The magnetization curve of the spin-(½, 2) Heisenberg dimerized J₁–J₂ chain

Each cell n ∈ ℤ has spins aₙ and bₙ of lengths ½ and 2 (ħ = 1), and

H = H₀ − h Sᶻ_total, with H₀ = Σₙ [aₙ·bₙ + 1.5 bₙ·aₙ₊₁ + 0.5 (aₙ·aₙ₊₁ + bₙ·bₙ₊₁)].

Bound M, the ground state's Sᶻ per cell, for h ≥ 0.

Bounds on energies, M and h are rounded outwards (lower ones down, upper ones up). Widths come from the printed bounds.

Let e(h) be the ground-state energy per cell. At h = 4.8, the translates of

K = 0.3 a₁·b₁ + 0.7 a₂·b₂ + 1.1 b₁·a₂ + 0.4 b₂·a₃ + 0.4 a₁·a₂ + 0.1 a₂·a₃ + 0.5 b₁·b₂ − 0.5 aᶻ₁ − 3.6 aᶻ₂ − 0.7 aᶻ₃ − 2.9 bᶻ₁ − 1.9 bᶻ₂

add up to H. The lowest sectors of K begin at −7.888 for total Sᶻ = 3/2 (28 states), −8.477 for 5/2 (20), −8.516 for 7/2 (12) and −8.261 for 9/2 (5). So e(4.8) ≥ −8.516.

Below, L ≤ e comes in the same way from clusters of up to seven spins, with optimized weights. These are separate certificates, which are not printed, and L(4.8) = −8.442 improves on the bound from K. A matrix-product state with ⟨H₀⟩ ≤ ε and magnetization m (both rounded safely) gives e ≤ U = ε − hm, rounded up. Reversing all spins shows that M ≥ 0 for h > 0. A ground state at h is a trial state at h′, so (h′ − h)M ≤ U(h) − L(h′), and the best h′ on each side gives the last column. A cluster certificate proves M = 2.5 for h > 6.529.

h | ε | m | U | L | proved M
0 | −3.6858 | 0 | −3.6858 | −3.766 | within ±0.23
0.6 | −3.6147 | 0.2028 | −3.7363 | −3.822 | 0 to 0.48
1.2 | −3.3487 | 0.4968 | −3.9448 | −4.024 | 0.20 to 0.78
1.8 | −2.8723 | 0.8139 | −4.3373 | −4.408 | 0.52 to 1.08
2.4 | −2.1749 | 1.1457 | −4.9245 | −4.98 | 0.86 to 1.36
3 | −1.2267 | 1.5 | −5.7267 | −5.74 | 1.24 to 1.51
3.6 | −1.2267 | 1.5 | −6.6267 | −6.6317 | 1.477 to 1.510
4.2 | −1.2267 | 1.5 | −7.5267 | −7.5323 | 1.491 to 1.526
4.8 | −1.2267 | 1.5 | −8.4267 | −8.442 | 1.49 to 1.64
5.4 | 0.6509 | 1.8582 | −9.3833 | −9.407 | 1.56 to 1.99
6 | 1.4367 | 2 | −10.5633 | −10.576 | 1.92 to 2.19
6.6 | 4.625 | 2.5 | −11.875 | −11.875 | 2.5

The trial energy −1.2267 − 1.5h exceeds L(3) by at most 0.0133 and L(4.8) by at most 0.0153, so 1.5 − 0.0133/(h − 3) ≤ M ≤ 1.5 + 0.0153/(4.8 − h) in between. For 3.45 ≤ h ≤ 4.35, this keeps M within 1.470 to 1.534, where 3/2 is 3/5 of saturation. The trial state at h = 3 has, averaged over n, ⟨aᶻₙ⟩ = −0.296, ⟨bᶻₙ⟩ = 1.796, ⟨aₙ·bₙ⟩ = −0.807, ⟨bₙ·aₙ₊₁⟩ = −1.405, ⟨aₙ·aₙ₊₁⟩ = 0.097 and ⟨bₙ·bₙ₊₁⟩ = 3.279.

At h = 4.2, the rows 3.6 and 4.8 give (−6.6317 + 7.5267)/0.6 ≤ M ≤ (−7.5267 + 8.442)/0.6. That interval depends on the cluster (a run of sites in the order a₁, b₁, a₂, …) as follows.

best of up to three clusters of each length, by the sum of both L | L(3.6) | L(4.8) | M(4.2) | width, as a part of saturation | time
a₁…b₂ | −6.738 | −8.537 | 1.31 to 1.69 | 15% | 0.08 s
b₁…b₃ | −6.65 | −8.488 | 1.46 to 1.61 | 6.0% | 0.3 s
b₁…a₄ | −6.649 | −8.451 | 1.462 to 1.541 | 3.2% | 0.8 s
first table (up to 7 spins) | −6.6317 | −8.442 | 1.491 to 1.526 | 1.4% | 3 s

The rounded table can't prove an exactly flat plateau, but it limits how wide one can be. A state of magnetization M has ⟨H₀⟩ ≥ L + hM for every row of the first table. To be a ground state it must lie at or below every trial energy, which is possible only between the fields listed here for chosen values of M.

M | ⟨H₀⟩ ≥ | lowest h | highest h
1/2 | −3.424 | (−3.424 + 3.6147)/(0.5 − 0.2028) ≥ 0.64 | (−2.8723 + 3.424)/(0.8139 − 0.5) ≤ 1.76
3/2 | −1.2317 | (−1.2317 + 2.1749)/(1.5 − 1.1457) ≥ 2.66 | (0.6509 + 1.2317)/(1.8582 − 1.5) ≤ 5.26